Both bounds from the moments of r₁₂: masses 4/3 and 1 with the repulsion e^(−r/4)/(2r)

In the 3D continuum, two particles around a fixed centre have, in scaled units,
H = 3p₁²/8 + p₂²/2 − 1/r₁ − 1/r₂ + V, with V = e^(−r₁₂/4)/(2r₁₂).
Bound the lowest energy E.

Final and intermediate bounds are rounded outwards (lower ones down, upper ones up), with their terms rounded in the safe direction and Δ down. Gaps come from the printed bounds.

1. The bare state. Without V the ground state is φ = exp(−4r₁/3 − r₂), at −7/6, and the next level is 3/8 higher. That alone gives E ≥ −1.1667. Convolving the two clouds gives u = r₁₂ the density −(18432u/343 − 1024u²/49)e^(−2u) + (18432u/343 + 768u²/49)e^(−8u/3), so
⟨u⟩ = 5295/2744, ⟨u²⟩ = 75/16, ⟨u³⟩ ≈ 13.67500, ⟨u⁴⟩ = 23805/512;
⟨ue^(u/4)⟩ ≈ 3.687311, ⟨u²e^(u/4)⟩ ≈ 10.19654, ⟨u³e^(u/4)⟩ ≈ 33.81855, ⟨u⁴e^(u/4)⟩ ≈ 130.6484, ⟨u⁵e^(u/4)⟩ ≈ 575.9024;
⟨e^(−u/4)/u⟩ ≈ 0.5113655, ⟨e^(−u/4)⟩ ≈ 0.6347827, ⟨ue^(−u/4)⟩ ≈ 1.088100, ⟨u²e^(−u/4)⟩ ≈ 2.354613, ⟨u³e^(−u/4)⟩ ≈ 6.128025.

2. Lower bounds. For any f(u), write ⟨f⟩φ as fφ plus a part orthogonal to φ. A state's overlap with the first is limited by its ⟨V⟩, and with the second by its excitation energy, through Cauchy–Schwarz. So E ≥ −7/6 + Δ whenever 0 < Δ < 3/8 and ⟨f⟩²/Δ ≥ ⟨f²/V⟩ + Var f/(3/8 − Δ).
f = 1 is Bazley's choice: ⟨1/V⟩ ≤ 7.3747 allows Δ = 0.1355, so E ≥ −1.0312.
f = 1 − 0.19u: f² = 1 − 0.38u + 0.0361u², ⟨f⟩ ≥ 0.63336, ⟨f²/V⟩ ≤ 2.0670 and Var f ≤ 0.03480. As 0.63336²/0.1787 ≥ 2.0670 + 0.03480/(3/8 − 0.1787), E ≥ −0.9880.
f = 1 − 0.3u + 0.025u²: f² = 1 − 0.6u + 0.14u² − 0.015u³ + 0.000625u⁴, ⟨f⟩ ≥ 0.53828, ⟨f²/V⟩ ≤ 1.4084 and Var f ≤ 0.03264. As 0.53828²/0.1835 ≥ 1.4084 + 0.03264/(3/8 − 0.1835), E ≥ −0.9832.

3. Upper bounds. The trial state g(u)φ lies ⟨(7/8)g′² + Vg²⟩/⟨g²⟩ above −7/6.
g = 1: E ≤ −7/6 + 0.25569 ≤ −0.9109.
g = 1 + 0.3u: g² = 1 + 0.6u + 0.09u² and g′² = 0.09, so E ≤ −7/6 + (0.07875 + 0.49509)/2.5796 ≤ −0.9442.
g = 1 + 0.2u + 0.02u²: g² = 1 + 0.4u + 0.08u² + 0.008u³ + 0.0004u⁴ and g′² = 0.04 + 0.016u + 0.0016u², so E ≤ −7/6 + (0.06858 + 0.43681)/2.2748 ≤ −0.9444.

Result: −0.9832 ≤ E ≤ −0.9444. Relative to the trial energy's rise above step 1, 0.2223, the gaps are 39.0% (constant f), 19.6% (linear f) and 17.5% (quadratic f).

Second case. Two particles around a fixed centre have, in scaled units,
H = 3p₁²/8 + p₂²/2 − 1/r₁ − 1/r₂ + V, with V = e^(−r₁₂/4)/(3r₁₂).

1. The bare state. As in the last case.

2. Lower bounds. Now E ≥ −7/6 + Δ whenever 0 < Δ < 3/8 and ⟨f⟩²/Δ ≥ ⟨f²/V⟩ + Var f/(3/8 − Δ).
f = 1 is Bazley's choice: ⟨1/V⟩ ≤ 11.062 allows Δ = 0.0903, so E ≥ −1.0764.
f = 1 − 0.2u: f² = 1 − 0.4u + 0.04u², ⟨f⟩ ≥ 0.61406, ⟨f²/V⟩ ≤ 2.8844 and Var f ≤ 0.03856. As 0.61406²/0.1241 ≥ 2.8844 + 0.03856/(3/8 − 0.1241), E ≥ −1.0426.
f = 1 − 0.35u + 0.033u²: f² = 1 − 0.7u + 0.1885u² − 0.0231u³ + 0.001089u⁴, ⟨f⟩ ≥ 0.47930, ⟨f²/V⟩ ≤ 1.6012 and Var f ≤ 0.03784. As 0.47930²/0.1308 ≥ 1.6012 + 0.03784/(3/8 − 0.1308), E ≥ −1.0359.

3. Upper bounds. The trial state g(u)φ lies ⟨(7/8)g′² + Vg²⟩/⟨g²⟩ above −7/6.
g = 1: E ≤ −7/6 + 0.17046 ≤ −0.9962.
g = 1 + 0.17u: g² = 1 + 0.34u + 0.0289u² and g′² = 0.0289, so E ≤ −7/6 + (0.02529 + 0.25288)/1.7915 ≤ −1.0113.
A quadratic term would gain less than 0.0003 (uncertified).

Result: −1.0359 ≤ E ≤ −1.0113. Relative to the trial energy's rise above step 1, 0.1554, the gaps are 41.9% (constant f), 20.1% (linear f) and 15.8% (quadratic f).

Third case. Two particles around a fixed centre have, in scaled units,
H = 3p₁²/8 + p₂²/2 − 1/r₁ − 1/r₂ + V, with V = e^(−r₁₂/4)/(4r₁₂).

1. The bare state. Without V the ground state is φ = exp(−4r₁/3 − r₂), at −7/6, and the next level is 3/8 higher. That alone gives E ≥ −1.16667. Convolving the two clouds gives u = r₁₂ the density −(18432u/343 − 1024u²/49)e^(−2u) + (18432u/343 + 768u²/49)e^(−8u/3), so
⟨u⟩ = 5295/2744, ⟨u²⟩ = 75/16, ⟨u³⟩ ≈ 13.67500, ⟨u⁴⟩ = 23805/512;
⟨ue^(u/4)⟩ ≈ 3.687311, ⟨u²e^(u/4)⟩ ≈ 10.19654, ⟨u³e^(u/4)⟩ ≈ 33.81855, ⟨u⁴e^(u/4)⟩ ≈ 130.6484, ⟨u⁵e^(u/4)⟩ ≈ 575.9024;
⟨e^(−u/4)/u⟩ ≈ 0.5113655, ⟨e^(−u/4)⟩ ≈ 0.6347827, ⟨ue^(−u/4)⟩ ≈ 1.088100, ⟨u²e^(−u/4)⟩ ≈ 2.354613, ⟨u³e^(−u/4)⟩ ≈ 6.128025.

2. Lower bounds. Now E ≥ −7/6 + Δ whenever 0 < Δ < 3/8 and ⟨f⟩²/Δ ≥ ⟨f²/V⟩ + Var f/(3/8 − Δ).
f = 1 is Bazley's choice: ⟨1/V⟩ ≤ 14.750 allows Δ = 0.06779, so E ≥ −1.09888.
f = 1 − 0.2u: f² = 1 − 0.4u + 0.04u², ⟨f⟩ ≥ 0.61406, ⟨f²/V⟩ ≤ 3.8458 and Var f ≤ 0.03856. As 0.61406²/0.09466 ≥ 3.8458 + 0.03856/(3/8 − 0.09466), E ≥ −1.07201.
f = 1 − 0.37u + 0.036u²: f² = 1 − 0.74u + 0.2089u² − 0.02664u³ + 0.001296u⁴, ⟨f⟩ ≥ 0.45477, ⟨f²/V⟩ ≤ 1.8899 and Var f ≤ 0.04041. As 0.45477²/0.10149 ≥ 1.8899 + 0.04041/(3/8 − 0.10149), E ≥ −1.06518.

3. Upper bounds. The trial state g(u)φ lies ⟨(7/8)g′² + Vg²⟩/⟨g²⟩ above −7/6.
g = 1: E ≤ −7/6 + 0.12785 ≤ −1.03881.
g = 1 + 0.12u: g² = 1 + 0.24u + 0.0144u² and g′² = 0.0144, so E ≤ −7/6 + (0.0126 + 0.16985)/1.5306 ≤ −1.04746.
A quadratic term would gain less than 0.0002 (uncertified).

Result: −1.06518 ≤ E ≤ −1.04746. Relative to the trial energy's rise above step 1, 0.11921, the gaps are 43.1% (constant f), 20.6% (linear f) and 14.9% (quadratic f).